Magnetization steps of spins 3/2 on a centred wheel with 6 spokes

All 7 sites have spin s = 3/2. H = Σ J Sᵢ·Sⱼ over 12 bonds:
J = 1 on 1–2, 1–6, 1–7, 2–3, 2–7, 3–4, 3–7, 4–5, 4–7, 5–6, 5–7, 6–7
Bound the lowest energy E(S) of each total spin. With M the total Sᶻ, which M are provably the ground state's in H − hM?

Bounds on E(S) are rounded outwards (lower ones down, upper ones up). Gaps, steps and percentages come from the printed numbers.

The polarized state has E(21/2) = 12×2.25 = 27. A magnon Σ uᵢS⁻ᵢ lowers this by ε if εuᵢ = Σⱼ J sⱼ(uᵢ − uⱼ). Here Σⱼ J sⱼ is 4.5 on {1…6} and 9 on {7}, which leads to ε(ε − 3)²(ε − 6)²(ε − 15/2)(ε − 21/2) = 0. The largest ε is 10.5. With each spin split into 2s spins 1/2, magnons are bosons whose hard cores and SᶻSᶻ repulsion (J > 0) only raise the energy, so E(21/2 − k) ≥ 27 − 10.5k, and ε is the saturation field. A mode with this ε has u = 1 on {1…6} and −6 on {7}.

For S = 15/2, split H − (109/14)M into solvable pieces and their symmetry images, whose minima add up to a lower bound. S(A) sums the spins on the sites A, and a ⊗ b → c gives the sizes of two spins and of their sum. M′ is a piece's own M:
  (29/42) S₁·S₂ − (29/14)M′ is least at 3/2 ⊗ 3/2 → 2: (29/42)×(−3/4) − (29/14)×2 = −261/56; likewise S₁·S₆, S₂·S₃, S₃·S₄, S₄·S₅ and S₅·S₆
  (2/21) S₇·S(1,2,3,4) − (11/21)M′ is least at 3/2 ⊗ 6 → 9/2: (2/21)×(−21/2) − (11/21)×(9/2) = −47/14 [6 images]
  (13/84) S(1,2,7)² − (65/84)M′ is least at spin 3/2: (13/84)×(15/4) − (65/84)×(3/2) = −65/112; likewise S(1,6,7)², S(2,3,7)², S(3,4,7)², S(4,5,7)² and S(5,6,7)²
Bonds in several pieces get their full J: 29/42 + 13/42 = 1 on 1–2; 2×13/42 + 4×2/21 = 1 on 1–7 (and bonds equivalent by symmetry). The pieces' fields total 2×29/14 + 2×65/84 + 4×11/21 = 109/14 on 1…6; 6×65/84 + 6×11/21 = 109/14 on 7. Subtract the squares' s(s+1) terms, 585/56. The sum is −6×261/56 − 6×47/14 − 6×65/112 − 585/56 = −1737/28, so at M = S, E(S) ≥ −1737/28 + (109/14)S.

A moment bound minimizes ⟨H⟩ requiring only ⟨O†O⟩ ≥ 0 for spin polynomials O of a given degree (at degree 3, scalars and vectors on connected sites), and that S² acts as S(S+1) in the moments used. From degree 2 it also uses two facts about a sector's lowest state: ⟨[H, Sᵢ·Sⱼ×Sₖ]⟩ = 0, and ⟨[O, [H, O]]⟩ ≥ 0 for O = Σ c Sᵢ·Sⱼ. At S = 15/2 the sizes are 4 (<0.1 s), 34 (<0.1 s) and 155 (0.3 s) moments. Certified bounds on E(S), with the pieces retuned for each S:
S | multiplets | magnons ≥ | pieces ≥ | degree 1 ≥ | degree 2 ≥ | degree 3 ≥ | trial ≤
19/2 | 6 | 16.500 | 15.136 | 2.999 | 16.499 | 16.499 | 16.500
17/2 | 21 | 6.000 | 4.777 | −3.884 | 6.999 | 6.999 | 7.001
15/2 | 56 | −4.500 | −3.643 | −8.904 | −1.501 | −1.501 | −1.499
13/2 | 119 | −15.000 | −9.000 | −13.257 | −6.160 | −6.001 | −5.999
11/2 | 210 | −25.500 | −13.500 | −16.943 | −10.148 | −9.952 | −9.937
9/2 | 315 | −36.000 | −18.000 | −19.962 | −13.460 | −13.257 | −13.232
7/2 | 400 | −46.500 | −21.000 | −22.312 | −16.093 | −15.909 | −15.879
5/2 | 426 | −57.000 | −24.000 | −23.993 | −18.041 | −17.893 | −17.860
3/2 | 364 | −67.500 | −24.750 | −25.001 | −19.305 | −19.190 | −19.165
1/2 | 210 | −78.000 | −24.750 | −25.310 | −19.881 | −19.799 | −19.776
At S = 1/2 the degree 3 minimization didn't converge, so that bound holds but may be needlessly low.

Relative to the spectrum's width, about 27 + 19.776 = 46.776, the worst gaps to the trial energies are 124% for magnons (at S = 1/2), 13% for pieces (at S = 5/2), 29% for degree 1 (at S = 19/2), 0.49% for degree 2 (at S = 9/2) and 0.071% for degree 3 (at S = 5/2).

M = S is lowest wherever its trial energy − hS is below the lower bound − hS′ of every other spin S′. That proves these steps below saturation:
  M = 1/2 between h = 0 and −19.19 + 19.776 = 0.586
  M = 3/2 between h = −19.165 + 19.799 = 0.634 and −17.893 + 19.165 = 1.272
  M = 5/2 between h = −17.86 + 19.19 = 1.33 and −15.909 + 17.86 = 1.951
  M = 7/2 between h = −15.879 + 17.893 = 2.014 and −13.257 + 15.879 = 2.622
  M = 9/2 between h = −13.232 + 15.909 = 2.677 and −9.952 + 13.232 = 3.28
  M = 11/2 between h = −9.937 + 13.257 = 3.32 and −6.001 + 9.937 = 3.936
  M = 13/2 between h = −5.999 + 9.952 = 3.953 and −1.501 + 5.999 = 4.498
  M = 15/2 between h = −1.499 + 6.001 = 4.502 and 6.999 + 1.499 = 8.498
  M = 17/2 between h = 7.001 + 1.501 = 8.502 and 16.5 − 7.001 = 9.499
  M = 19/2 between h = 16.5 − 6.999 = 9.501 and 27 − 16.5 = 10.5
The widest of these, at 5/7 of the full M, spans 38% of the saturation field.